Bounds on the spin states of a linear bridge between two t₂g² ions

The cluster has eight orbitals and eight electrons, with model parameters in eV:
- ion A: orbitals xz, yz and xy at ε = −6, with xy raised by 0.3; U = 8, J = 1
- ligand L: orbitals x and y at ε = −6; U = 3, J = 0.6
- ion B: orbitals xz, yz and xy at ε = −6, with xy raised by 0.3; U = 8, J = 1
Each atom has Σ εᵢnᵢ + U Σ nᵢ↑nᵢ↓, plus Kanamori's (U − 5J/2)nᵢnⱼ − 2J Sᵢ·Sⱼ + J(c†ᵢ↑c†ᵢ↓cⱼ↓cⱼ↑ + h.c.) for each pair of its orbitals. The hopping −t Σσ (c†ᵢσ cⱼσ + h.c.) has t = 0.4 for A(xz)–L(x), A(yz)–L(y), B(xz)–L(x) and B(yz)–L(y).

E(S) is this finite model's lowest energy with total spin S, measured from −26 eV, the rounded minimum without hopping. Which spin is lowest, and how much of the Hilbert space does a proof need?

Bounds are rounded outwards (lower ones down, upper ones up, after a tiny safety margin that can shift even round values). Unless stated otherwise, differences and percentages come from the printed numbers, and those marked ≤ are rounded up.

Write n(s) for an atom with n electrons and spin s. The atomic multiplets used below are
- A: 2(1) at −7; 3(1/2) at 0.256 and 2.344; 4(0) at 13.175 and 13.6
- L: 2(1) at −10.8; 2(0) at −9.6; 3(1/2) at −12; 4(0) at −12
- B: 1(1/2) at −6; 2(1) at −7; 2(0) at −5; 3(1/2) at 0.256

Sort the states of spin S into classes by the multiplet on each atom, merging classes that differ by a symmetry of the bond pattern. If a state's parts have lengths xₖ, then ⟨H⟩ ≥ Σ fₖxₖ² − 2Σ τₖₗxₖxₗ, where fₖ is class k's atomic energy and τₖₗ, for l < k, is the norm of the hopping between two classes. So this comparison matrix's lowest eigenvalue bounds E(S) from below. H also conserves the parity of the electron count in each of {A(xz), L(x), B(xz)}, {A(yz), L(y), B(yz)}, A(xy) and B(xy), so each parity sector can have its own matrix, and E(S) is at least the least of their bounds. Numerically a lowest state lies in (even, even, even, even) for S = 0, 1 and 2. There the matrix has 90 classes for S = 0, 67 classes for S = 1 and 20 classes for S = 2, of which the table lists the main ones.

class | A L B | f | τ to earlier rows, S = 0 | τ to earlier rows, S = 1 | τ to earlier rows, S = 2 | x² at the bound, S = 0 | true weight
1 | 2(1) 4(0) 2(1) | 0 | – | – | – | 0.990 | 0.990
2 | 2(1) 4(0) 2(0) | 2 | no such state | – | no such state | – | –
3 | 3(1/2) 3(1/2) 2(1) | 7.256 | 0.642 to 1 | 0.642 to 1, 0.454 to 2 | 0.642 to 1 | 0.008 | 0.008
4 | 3(1/2) 4(0) 1(1/2) | 8.256 | 0.490 to 3 | 0.490 to 3 | no such state | 0.00003 | 0.00003
5 | 3(1/2) 3(1/2) 2(0) | 9.256 | 0.400 to 4 | 0.454 to 2, 0.400 to 4 | no such state | <10⁻⁵ | <10⁻⁵
6 | 3(1/2) 3(1/2) 2(1) | 9.344 | 0.478 to 1 | 0.478 to 1, 0.338 to 2 | 0.478 to 1 | 0.002 | 0.002
7 | 3(1/2) 4(0) 1(1/2) | 10.344 | 0.490 to 6 | 0.490 to 6 | no such state | <10⁻⁵ | <10⁻⁵
8 | 3(1/2) 2(1) 3(1/2) | 15.712 | 0.227 to 3, 0.556 to 5 | 0.393 to 3, 0.454 to 5 | 0.454 to 3 | <10⁻⁵ | <10⁻⁵
9 | 3(1/2) 2(0) 3(1/2) | 16.912 | 0.556 to 3, 0.454 to 5 | 0.556 to 3, 0.454 to 5 | no such state | <10⁻⁵ | <10⁻⁵
10 | 3(1/2) 2(1) 3(1/2) | 17.8 | 0.119 to 3, 0.292 to 5, 0.160 to 6 | 0.239 to 3, 0.292 to 5, 0.321 to 6 | 0.239 to 3, 0.321 to 6 | <10⁻⁵ | <10⁻⁵
11 | 3(1/2) 2(0) 3(1/2) | 19 | 0.292 to 3, 0.239 to 5, 0.393 to 6 | 0.292 to 3, 0.239 to 5, 0.393 to 6 | no such state | <10⁻⁵ | <10⁻⁵
12 | 4(0) 2(1) 2(1) | 21.375 | 0.512 to 3, 0.130 to 6 | 0.512 to 3, 0.130 to 6 | 0.512 to 3, 0.130 to 6 | <10⁻⁵ | <10⁻⁵
13 | 4(0) 2(0) 2(1) | 22.575 | no such state | 0.512 to 3, 0.130 to 6 | no such state | – | –
14 | 4(0) 2(0) 2(1) | 23 | no such state | 0.338 to 3, 0.454 to 6 | no such state | – | –
the rest | … | … | … | … | … | 0.00002 | <0.0001

With their entries unrounded, the whole matrices' lowest eigenvalues are at least −0.081427, −0.083547 and −0.080879. Next, keep all states below a cut in f. Alone they give an upper bound. Keeping their coupling to the rest, whose own block is replaced by floors from its comparison matrix, gives a lower bound. For S = 0 the cuts keep 9, 9, 46, 283 and 438 of 1764 states. The last row is a verified diagonalization, and the others took 80 s in all.

method | E(0) | E(1) | E(2)
classes by charge alone | ≥ −0.29475 | ≥ −0.26235 | ≥ −0.22597
classes by multiplet | ≥ −0.08157 | ≥ −0.08653 | ≥ −0.08102
classes by multiplet and parity | ≥ −0.08143 | ≥ −0.08355 | ≥ −0.08088
cut at 1 eV | [−0.08143, 0.00001] | [−0.08355, 0.00001] | [−0.08088, 0.00001]
cut at 3 eV | [−0.08143, 0.00001] | [−0.08340, 0.00001] | [−0.08088, 0.00001]
cut at 6 eV | [−0.08143, 0.00001] | [−0.08340, 0.00001] | [−0.08088, 0.00001]
cut at 10 eV | [−0.08123, −0.08056] | [−0.08106, −0.08049] | [−0.08069, −0.08035]
cut at 16 eV | [−0.08123, −0.08065] | [−0.08105, −0.08058] | [−0.08069, −0.08044]
all states | [−0.081226, −0.081225] | [−0.081047, −0.081046] | [−0.080689, −0.080688]

For S = 0 the multiplet bound in the sector shown misses the last row's upper end by 0.000202 eV, or 0.25% of |E(0)|, which measures the gain from hopping. Making the true state's couplings between classes all negative accounts for 33% of the unrounded slack; that part is interference around loops of classes. The ground state is a singlet, as the same diagonalization puts the spins not shown at or above 4.271 eV, and the triplet is 0.178 to 0.180 meV higher. Given its upper bound, the rows down to the cut at 10 eV already exclude the other spins shown. Comparing the bounds by multiplet and parity with each other would wrongly favour S = 1. Successive intervals from S = 0 are in the ratio 1 : 2.00, where a Heisenberg coupling gives 1 : 2 and pure double exchange gives equal ones.

With every hopping scaled, the bound by multiplet and parity and a Lanczos vector give these brackets.

factor | E(0) | E(1) | E(2) | width/|E(0)|
0.25 | [−0.00508, −0.00507] | [−0.00509, −0.00507] | [−0.00508, −0.00507] | ≤0.20%
0.5 | [−0.02032, −0.02029] | [−0.02045, −0.02028] | [−0.02028, −0.02026] | ≤0.15%
1.5 | [−0.1840, −0.1828] | [−0.195, −0.181] | [−0.18115, −0.18020] | 0.66%
2 | [−0.3291, −0.3254] | [−0.364, −0.322] | [−0.3201, −0.3171] | 1.1%